Casimir bounds for spins 1 on a polyhedron of 4 triangles, 2 quadrilaterals and 4 pentagons

All 12 sites have spin s = 1. H = Σ J Sᵢ·Sⱼ over 20 bonds:
J = 3 on 1–2, 1–3, 1–8, 2–4, 4–5, 5–12, 6–7, 8–9, 9–11, 10–12, 11–12
J = 1 on 2–3, 3–4, 3–7, 5–6, 5–8, 6–10, 7–8, 9–10, 10–11
Bound E₀, the lowest of its 531,441 energies, by splitting H into solvable pieces.

Bounds are rounded outwards (lower ones down, upper ones up). Gaps, the slack and its shares come from the printed numbers.

If H is a sum of pieces, E₀ is at least the sum of their lowest eigenvalues. S(A) sums the spins on the sites A, so S(A)² = Σ s(s+1) + 2Σ Sᵢ·Sⱼ. Two such spins of sizes a and b, coupled to c (written a ⊗ b → c), have S(A)·S(B) = [c(c+1) − a(a+1) − b(b+1)]/2. Images are under (1 12)(2 11)(3 10)(4 9)(5 8)(6 7).

Minimizing each bond, E₀ ≥ −11×3×1×(1 + 1) − 9×1×(1 + 1) = −84. That would need S₃·S(1,2,4,7) = −4×2 = −8, below its minimum −5.

A star is a site with some of its neighbours. A linear program shares the couplings among stars:
  2.5 S₁·S(2,3,8) ≥ −2.5×1×(3 + 1) = −10; likewise S₁₂·S(5,10,11)
  0.5 S₂·S(1,3,4) ≥ −0.5×1×(3 + 1) = −2; likewise S₁₁·S(9,10,12)
  S₄·S(2,3,5) ≥ −1×(3 + 1) = −4; likewise S₉·S(8,10,11)
  0.5 S₅·S(4,8,12) ≥ −0.5×1×(3 + 1) = −2; likewise S₈·S(1,5,9)
  S₆·S(5,7,10) ≥ −1×(3 + 1) = −4; likewise S₇·S(3,6,8)
  0.5 S₃·S(1,2) ≥ −0.5×1×(2 + 1) = −1.5; likewise S₁₀·S(11,12)
  1.5 S₄·S(2,5) ≥ −1.5×1×(2 + 1) = −4.5; likewise S₉·S(8,11)
  S₆·S₇ ≥ −1×(1 + 1) = −2
Pairs in several pieces get their full J: 2.5 + 0.5 = 3 on 1–2, 1–3, 1–8; 2×0.5 = 1 on 2–3, 5–8; 1.5 + 1 + 0.5 = 3 on 2–4, 4–5; 3×1 = 3 on 6–7 (and pairs equivalent by symmetry). So E₀ ≥ −2×10 − 2×2 − 2×4 − 2×2 − 2×4 − 2×1.5 − 2×4.5 − 2 = −58. No weights do better: ⟨Sᵢ·Sⱼ⟩ = −1 on 1–2, 1–8, 2–3, 3–4, 3–7, 4–5, 5–6, 5–12, 6–10, 7–8, 8–9, 9–10, 10–11, 11–12; −2 on 1–3, 2–4, 5–8, 6–7, 9–11, 10–12 obeys all such inequalities at this energy. But it makes S(1,2,3)² = 6 + 2×(−2×1 − 2) = −2, below its minimum 0.

Adding triangles:
  0.5 S₅·S(4,6,8,12) ≥ −0.5×1×(4 + 1) = −2.5; likewise S₈·S(1,5,7,9)
  2.5 S₁·S(2,3,8) ≥ −2.5×1×(3 + 1) = −10; likewise S₁₂·S(5,10,11)
  0.5 S₄·S(2,3,5) ≥ −0.5×1×(3 + 1) = −2; likewise S₉·S(8,10,11)
  0.25 S(1,2,3)² ≥ 0; likewise S(10,11,12)²
  0.25 S(2,3,4)² ≥ 0; likewise S(9,10,11)²
  2 S₄·S(2,5) ≥ −2×1×(2 + 1) = −6; likewise S₉·S(8,11)
  0.5 S₆·S(5,7) ≥ −0.5×1×(2 + 1) = −1.5; likewise S₇·S(6,8)
  S₆·S(7,10) ≥ −1×(2 + 1) = −3; likewise S₇·S(3,6)
Pairs in several pieces get their full J: 2.5 + 0.5 = 3 on 1–2, 1–3, 1–8; 2×0.5 = 1 on 2–3, 3–4, 5–6, 5–8; 2 + 2×0.5 = 3 on 2–4, 4–5; 2×1 + 2×0.5 = 3 on 6–7 (and pairs equivalent by symmetry). Subtract the squares' s(s+1) terms, 3×2 = 6. So E₀ ≥ −2×2.5 − 2×10 − 2×2 − 2×6 − 2×1.5 − 2×3 − 6 = −56. Bicliques such as S(1,4)·S(2,3) gain nothing.

Any state's mean energy bounds E₀ from above. A collinear state with 2, 3, 5, 6, 8, 10, 11 down frustrates 2–3, 5–6, 5–8, 6–10, 10–11 and gives −11×3 − 4×1 + 5×1 = −32. In a coupled state Sᵢ acts as gᵢS(A) (projection theorem), with g = 1 at first. Joining A to B adds the energy K times the product S(A)·S(B), where K = Σ J gᵢgⱼ over the bonds between them:
  Align S(2,3,8) to 3: g = 1/3, inner bonds 1×1 = 1.
  Align S(4,9) to 2: g = 1/2.
  Align S(5,10,11) to 3: g = 1/3, inner bonds 1×1 = 1.
  S₆ with S₇, 1 ⊗ 1 → 0: product (0 − 2 − 2)/2 = −2, K = 3, energy −6.
  S₁ with S(2,3,8), 1 ⊗ 3 → 2: product (6 − 2 − 12)/2 = −4, K = 3×3×(1/3) = 3, energy −12; g scales by (2 − 4)/6 = −1/3 and 4/3.
  S(5,10,11) with S₁₂, 3 ⊗ 1 → 2: product (6 − 12 − 2)/2 = −4, K = 3×3×(1/3) = 3, energy −12; g scales by (12 − 4)/6 = 4/3 and −1/3.
  S(1,2,3,8) with S(5,10,11,12), 2 ⊗ 2 → 4: product (20 − 6 − 6)/2 = 4, K = 1×(4/9)×(4/9) = 16/81, energy 64/81; g scales by 1/2 and 1/2.
  S(1,2,3,5,8,10,11,12) with S(4,9), 4 ⊗ 2 → 2: product (6 − 20 − 6)/2 = −10, K = 4×3×(2/9)×(1/2) + 2×1×(2/9)×(1/2) = 14/9, energy −140/9.
So E₀ ≤ 2×1 − 6 − 2×12 + 64/81 − 140/9 = −3464/81, with S = 2 carried by S(1…5,8…12).

method | certified E₀ | relative gap to −46.354
20 bonds | ≥ −84.000 | 81%
+ 76 stars | ≥ −58.000 | 25%
+ 4 triangles | ≥ −56.000 | 21%
+ 5 bicliques | ≥ −56.000 | 21%
+ mixtures of S(A)², S(B)², S(A)·S(B) on pairs, ≤ 6 connected sites, stars or bicliques (0.4 s) | ≥ −50.961 | 9.9%
SDP, ⟨O†O⟩ ≥ 0 for O linear in the spins (36 moments, <0.1 s) | ≥ −67.478 | 46%
SDP, O quadratic (1167 moments, 1 s) | ≥ −47.287 | 2.0%
collinear | ≤ −32.000 | 31%
coupled | ≤ −42.765 | 7.7%
matrix-product state (80 multiplets kept, S = 1, 2 s) | ≤ −46.354 | 0

Uncertified ⟨Sᵢ·Sⱼ⟩, averaged over images, in the matrix-product state (coupled state in brackets): −1.152 (−1.333) on 1–2, −1.361 (−1.333) on 1–3, −1.226 (−1.333) on 1–8, 0.743 (1.000) on 2–3, −1.458 (−1.111) on 2–4, −0.659 (−1.111) on 3–4, −1.033 (0.000) on 3–7, −1.272 (−1.111) on 4–5, −0.801 (0.000) on 5–6, 0.278 (0.790) on 5–8, −1.441 (−2.000) on 6–7. The last split's slack, −46.354 + 56 = 9.646, divides among its pieces by how far their means in that state (from unrounded correlations) exceed their minima:
piece | mean | minimum | share with images
0.5 S₅·S(4,6,8,12) | −1.51 | −2.5 | 21%
0.25 S(2,3,4)² | 0.81 | 0 | 17%
2.5 S₁·S(2,3,8) | −9.35 | −10 | 13%
0.25 S(1,2,3)² | 0.62 | 0 | 13%
2 S₄·S(2,5) | −5.46 | −6 | 11%
S₆·S(7,10) | −2.47 | −3 | 11%
0.5 S₆·S(5,7) | −1.12 | −1.5 | 8%
0.5 S₄·S(2,3,5) | −1.69 | −2 | 6%